Two-photon Rabi model with a Kerr term: bounds on ⟨σz⟩

A doublet (σz = ±1, σ₊ = σ₋† = |↑⟩⟨↓|) couples to an untruncated oscillator a. In units of a's quantum,
H = a†a + 0.1σz + 0.05a†²a² + 0.25(a² + a†²)(σ₊ + σ₋).
Enclose ⟨σz⟩ in the lowest of the states that H connects to |0,↓⟩ (no quanta).

Bounds are rounded outwards (lower ones down, upper ones up), and pivots are rounded down. Widths come from the printed numbers.

a²σ₊ annihilates |0,↓⟩, and a†²σ₊ and a†²σ₋ alternately generate |0,↓⟩, |2,↑⟩, |4,↓⟩, |6,↑⟩, |8,↓⟩, …. In this chain d(n) = ⟨n|H|n⟩ and β(n) = ⟨n−1|H|n⟩², counting sites from 0.
|4j,↓⟩: d(2j) = 4j − 0.1 + 0.05(4j)(4j−1) = 0.8j² + 3.8j − 0.1, β(2j) = 0.0625(4j)(4j−1).
|4j+2,↑⟩: d(2j+1) = (4j+2) + 0.1 + 0.05(4j+2)(4j+1) = 0.8j² + 4.6j + 2.2, β(2j+1) = 0.0625(4j+2)(4j+1).
Thus d = −0.1, 2.2, 4.5, 7.6, 10.7, 14.6, 18.5, 23.2, … and β = 0, 0.125, 0.75, 1.875, 3.5, 5.625, 8.25, 11.375, ….

The lowest state is a trial state for H + εσz, whose lowest level therefore obeys E(ε) ≤ E(0) + ε⟨σz⟩. So E(0) is needed from above, and E(±ε) from below. The state ψ = (200, −32, 6, −1) has Σψ² = 41061 and Σdψ² = −4000 + 2252.8 + 162 + 7.6 = −1577.6, and the links subtract 2(6400√0.125 + 192√0.75 + 6√1.875) ≥ 4874.4, so ⟨H⟩ ≤ (−1577.6 − 4874.4)/41061 ≤ −0.1571. Its own value of σz, (−40000 + 1024 − 36 + 1)/41061 ≈ −0.950, is no bound.

For ε = 0.05, d(2j) = 0.8j² + 3.8j − 0.15 and d(2j+1) = 0.8j² + 4.6j + 2.25. For any weight q > 0, a link can lower the energy by at most qψ(n)² + (β/q)ψ(n−1)², by a completed square. So H ≥ diag R, with R(n) = d(n) − q(n) − β(n+1)/q(n+1) and q(0) = 0. The weights q(2j) = 4j and q(2j+1) = 4j+2 give
R(2j) = 0.8j² + 3.8j − 0.15 − 4j − 0.0625(4j+1) = 0.8j² − 0.45j − 0.2125,
R(2j+1) = 0.8j² + 4.6j + 2.25 − (4j+2) − 0.0625(4j+3) = 0.8j² + 0.35j + 0.0625.
Beyond site 3, R(n) ≥ R(4) = 2.0875 ≥ x = −0.2049, so there the pivots of H − x, eliminated inwards by p(n) = d(n) − x − β(n+1)/p(n+1), are at least q(n). From q(4) = 8, rounding down:
p(3): 7.8549 − 3.5/8 → 7.4174
p(2): 4.6549 − 1.875/7.4174 → 4.4021
p(1): 2.4549 − 0.75/4.4021 → 2.2845
p(0): 0.0549 − 0.125/2.2845 → 0.0001
All are positive, so E(0.05) ≥ −0.2049.

For ε = −0.05, d(2j) = 0.8j² + 3.8j − 0.05 and d(2j+1) = 0.8j² + 4.6j + 2.15. The same q gives R(2j) = 0.8j² − 0.45j − 0.1125 and R(2j+1) = 0.8j² + 0.35j − 0.0375. Beyond site 3, R(n) ≥ R(4) = 2.1875 ≥ x = −0.11, and from q(4) = 8:
p(3): 7.66 − 3.5/8 → 7.2225
p(2): 4.66 − 1.875/7.2225 → 4.4003
p(1): 2.26 − 0.75/4.4003 → 2.0895
p(0): 0.06 − 0.125/2.0895 → 0.0001
So E(−0.05) ≥ −0.11.

Hence ⟨σz⟩ ≥ (−0.2049 + 0.1571)/0.05 = −0.956 and ⟨σz⟩ ≤ (−0.1571 + 0.11)/0.05 = −0.942. With more digits in the energies:
last site kept | ε | lower | upper | width/range of σz
1 | ±0.1 | −0.998 | −0.898 | 0.050
1 | ±0.01 | −1.40 | −0.49 | 0.46
1 | ±0.001 | −5.43 | 3.54 | 4.5
3 | ±0.1 | −0.9533 | −0.9440 | 0.0047
3 | ±0.01 | −0.9509 | −0.9471 | 0.0019
3 | ±0.001 | −0.964 | −0.934 | 0.015
6 | ±0.1 | −0.9532 | −0.9442 | 0.0045
6 | ±0.01 | −0.94949 | −0.94859 | 4.5e-4
6 | ±0.001 | −0.949087 | −0.948996 | 4.6e-5

The curvature −E″(0) ≈ 0.088 adds about 0.088|ε| to the width at small ε, while errors in the energies are divided by |ε|. From the row with last site 6 and ε = ±0.001, −0.949087 ≤ ⟨σz⟩ ≤ −0.948996.